Chiral XY chain in the potential 1.5(1 − cos x) + 0.2(1 − cos 3x)

An infinite classical chain has planar spins at angles xᵢ, and H = Σ [W(xᵢ₊₁ − xᵢ) + V(xᵢ)], with W(d) = 1 − cos(d − a) and V(x) = 1.5(1 − cos x) + 0.2(1 − cos 3x). Bound the least energy per site, E₀, over all configurations and mean twists, for a = 50°, 55°, 95°, 110°, 140° and 175°.

Bounds are rounded outwards (lower ones down, upper ones up). Gaps come from the printed bounds.

Give the link from x to y the energy W(y − x) + (V(x) + V(y))/2 + u(y) − u(x). For any bounded u the last two terms telescope, so the cheapest link bounds E₀ from below. The symmetry (x, y) → (−y, −x) allows an odd u, so take u = Σ bₘ sin mx, with m = 1 to n. A linear program chooses the bₘ, and interval arithmetic on a refined grid, with a bound on the curvature between its points, proves each minimum. By periodicity only |y − x − a| ≤ π matters.

For a = 50°, the trial state, from a search of periodic ones, has every x = 0°. It gives E₀ ≤ 0.35722. With u = 0 a cheapest link runs from about −14° to 14°, and changes sin x by 0.48, which a chain cannot do on average. Percentages are relative to the upper bound.

n | bₘ | lower bound | gap
0 | – | 0.168 | 53%
1 | 0.77 | 0.35720 | 0.0056%

For a = 55°, the trial state has every x = 0°. It gives E₀ ≤ 0.42643. With u = 0 a cheapest link runs from about −15° to 15°, and changes sin x by 0.52.

n | bₘ | lower bound | gap
0 | – | 0.203 | 52%
1 | 0.8 | 0.42629 | 0.033%

For a = 95°, the trial state has every x = 0°. It gives E₀ ≤ 1.08716, while states with mean steps of 51.4° and 60° lie 10% and 12% higher (such comparisons use unrounded energies, and omit rivals with periods over 7 sites, which can lie closer or slightly lower). With u = 0 a cheapest link runs from about −27° to 27°, and changes sin x by 0.91.

n | bₘ | lower bound | gap
0 | – | 0.577 | 47%
1 | 0.69 | 1.0303 | 5.2%
2 | 0.73, 0.13 | 1.08712 | 0.0037%

For a = 110°, the trial state takes x = −12.2°, 12.2°, 103.5°, 256.5° and repeats 360° further on, a mean step of 90°. It gives E₀ ≤ 1.32118, while states with mean steps of 72° and 60° lie 0.41% and 0.59% higher. With u = 0 a cheapest link runs from about −33° to 33°, and changes sin x by 1.1.

n | bₘ | lower bound | gap
0 | – | 0.753 | 43%
1 | 0.5 | 1.189 | 10%
2 | 0.504, 0.123 | 1.3082 | 0.98%
3 | 0.514, 0.070, 0.044 | 1.31905 | 0.16%

For a = 140°, the trial state takes x = 0°, 100.5°, 259.5° and repeats 360° further on, a mean step of 120°. It gives E₀ ≤ 1.41632, while states with mean steps of 102.9° and 144° lie 3.5% and 3.7% higher. With u = 0 a cheapest link runs from about −95° to 17°, and changes sin x by 1.3. A step is skipped if the linear program's unrounded optimum gains under 0.1% on the step before.

n | bₘ | lower bound | gap
0 | – | 1.076 | 24%
1 | 0.263 | 1.3884 | 2.0%
2 | – | gains under 0.1% | –
3 | 0.3017, −0.0215, 0.0574 | 1.40931 | 0.49%
5 | not listed | 1.41627 | 0.0035%

For a = 175°, the trial state takes x = 25.5°, 243.7° and repeats 360° further on, a mean step of 180°. It gives E₀ ≤ 1.45103, while states with mean steps of 154.3° and 144° lie 6.0% and 9.2% higher. With u = 0 a cheapest link runs from about −114° to 24°, and changes sin x by 1.3.

n | bₘ | lower bound | gap
0 | – | 1.3952 | 3.8%
1 | 0.0404 | 1.44768 | 0.23%
2 | – | gains under 0.1% | –
3 | 0.0655, −0.0746, −0.0439 | 1.45094 | 0.0062%

The lower bounds took 4 s.